Bounds on the magnetization curve of the mixed-spin (1/2, 3/2) Heisenberg antiferromagnet on a modulated simple cubic lattice, J = (1, 3/4)

Spins 1/2 (A sites) and 3/2 (B sites) sit on an infinite simple cubic lattice with a periodic pattern of couplings. Its 3D cell has three sites (A1, A2, B), and A2(−1,0,0) is A2 shifted by (−1,0,0) cells. Each cell's nine bonds form two symmetry classes:
class 1, J₁ = 1: A1–A2, A1–A2(−1,0,0), A1–A2(−1,1,0) (making sheets)
class 2, J₂ = 3/4: A1–B, A1–B(0,1,0), A1–B(−1,1,0), A2–B(0,0,−1), A2–B(1,0,−1), A2–B(0,1,−1) (making sheets)
H = Σ J Sᵢ·Sⱼ − h Σ Sᶻᵢ counts each bond once, with ħ = 1. Bound the ground-state energy per site e at every h ≥ 0, and the field h* at which all spins become polarized.

Decimal bounds and ranges are rounded outwards (lower ends down, upper ends up). Gaps come from the rounded bounds.

Let c₁, c₂ be the mean of ⟨S·S⟩ over each class, and m that of ⟨Sᶻ⟩, which by site letter is m = (2/3)m(A) + (1/3)m(B). Then e = c₁ + (3/2)c₂ − hm. A piece with total spin T has Tᶻ ≤ T, so any rising line under its levels, plotted against T, is an operator inequality in Tᶻ. Averaged over the piece's symmetry copies, it holds for these means in any state. S₁, S₂, … are a piece's spins as listed, and a sum of spins shares its letter with its quantum number.

The bond A1–A2 has levels −3/4, 1/4 at T = 0, 1, so c₁ ≥ max[−3/4, 2m(A) − 3/4].
The bond A1–B has levels −5/4, 3/4 at T = 1, 2, so c₂ ≥ max[−5/4, 2m(A) + 2m(B) − 13/4].
(a) On the square {A1, A1(1,0,0), A2, B(0,1,0)} (opposite corners first), K = S₁+S₂, L = S₃+S₄ and T = K+L give K·L = (1/2)T(T+1) − (1/2)L(L+1) − (1/2)K(K+1). Its lowest level for each T is −2, −3, −1, 2 at T = 0, 1, 2, 3, and Tᶻ averages to 3m(A) + m(B). So
  2c₁ + 2c₂ ≥ max[−3, 6m(A) + 2m(B) − 5, 9m(A) + 3m(B) − 7].
(b) On the six-arm star {A1, A2, A2(−1,0,0), A2(−1,1,0), B, B(0,1,0), B(−1,1,0)}, K = S₂+…+S₇ and T = S₁+K give S₁·K = (1/2)T(T+1) − (1/2)K(K+1) − 3/8. Its lowest level for each T is −1, −3/2, −2, −5/2, −3, −7/2, 3 at T = 1/2, 3/2, 5/2, 7/2, 9/2, 11/2, 13/2, and Tᶻ averages to 4m(A) + 3m(B). So
  3c₁ + 3c₂ ≥ max[−7/2, 26m(A) + (39/2)m(B) − 157/4].
(c) On the square {A1, A2(0,0,1), B, B(0,1,0)} (opposite corners first), K = S₁+S₂, L = S₃+S₄ and T = K+L give K·L = (1/2)T(T+1) − (1/2)L(L+1) − (1/2)K(K+1). Its lowest level for each T is −2, −3, −4, −1, 3 at T = 0, 1, 2, 3, 4, and Tᶻ averages to 2m(A) + 2m(B). So
  4c₂ ≥ max[−4, 6m(A) + 6m(B) − 10, 8m(A) + 8m(B) − 13].

Minimizing e under these, with c₁ ≤ 1/4, c₂ ≤ 3/4, |m(A)| ≤ 1/2 and |m(B)| ≤ 3/2, gives a broken line:
h | optimal c₁, c₂ | optimal m(A), m(B) | e ≥
0 to 9/2 | −1/6, −1 | 1/6, 5/6 | −5/3 − (7/18)h
9/2 to 27/5 | −3/4, −5/12 | −1/36, 17/12 | −11/8 − (49/108)h
27/5 to 6 | −3/4, −1/4 | 0, 3/2 | −9/8 − (1/2)h
6 to 8 | −1/4, −1/4 | 1/4, 5/4 | −5/8 − (7/12)h
above 8 | 1/4, 3/4 | 1/2, 3/2 | 11/8 − (5/6)h
As e is concave in h, and its slope is at least −5/6, only the corners need proof, each by a positive combination of the inequalities:
  h = 0: e = (c₁ + c₂) + (1/2)c₂ ≥ −7/6 − 1/2 = −5/3
  h = 9/2: e = (3/4)(c₁ + c₂ − 3m(A) − m(B)) + (1/4)(c₁ + c₂) + (1/4)(2c₂ − 3m(A) − 3m(B)) ≥ −15/8 − 7/24 − 5/4 = −41/12
  h = 27/5: e = (1/10)c₁ + (9/10)(c₁ + c₂ − 3m(A) − m(B)) + (3/10)(2c₂ − 3m(A) − 3m(B)) ≥ −3/40 − 9/4 − 3/2 = −153/40
  h = 6: e = (1/2)(c₂ − 2m(A) − 2m(B)) + (c₁ + c₂ − 3m(A) − m(B)) ≥ −13/8 − 5/2 = −33/8
  h = 8: e = (1/3)(c₁ − 2m(A)) + (5/6)(c₂ − 2m(A) − 2m(B)) + (1/3)(2c₁ + 2c₂ − 9m(A) − 3m(B)) ≥ −1/4 − 65/24 − 7/3 = −127/24

Trial states give upper bounds. In the cone state the spins have azimuth 0° at A1, 180° at A2, 180° at B, advancing by 0°, 0° and 180° per cell along the axes, and one polar angle θ. So e ≤ −(11/8) sin²θ + (11/8) cos²θ − (5/6)h cos θ, which is least at cos θ = (5/33)h, up to 1.
State 1 has all spins up: c₁ = 1/4, c₂ = 3/4 and m = 5/6, so e ≤ 11/8 − (5/6)h.

The pieces are added one at a time below. Gaps are relative to 1.375, the size of the trial energy at h = 0. The last column is what the inequalities allow once e is at most the trial energy, before that is rounded.
h | e ≥ from bonds | with (a) | with (b) | with (c) | e ≤ | gap | m over its saturated value
0 | −2.625 | −2.125 | −1.792 | −1.667 | −1.375 (cone) | 21% | ≤ 0.55
2 | −3.292 | −2.792 | −2.570 | −2.445 | −1.627 (cone) | 59% | ≤ 0.74
4 | −3.959 | −3.459 | −3.348 | −3.223 | −2.385 (cone) | 61% | 0.21 to 0.88
6 | −4.625 | −4.125 | −4.125 | −4.125 | −3.647 (cone) | 35% | 0.39 to 0.99

Above h = 8 the lower bound equals the polarized state's energy, so h* ≤ 8. The cone is lower than that state up to h = 33/5. Small tilts εu, with u = −5, 5, 2 on A1, A2, B and reversed with each step along the third axis, do better. As Σ(uᵢ − uⱼ)² is 300 and 294 by class, they change a cell's energy by ε²/2 times hΣSᵢuᵢ² − ΣJSᵢSⱼ(uᵢ − uⱼ)² = 31h − 1923/8, which is negative for h < 1923/248. So 7.754 ≤ h* ≤ 8.000.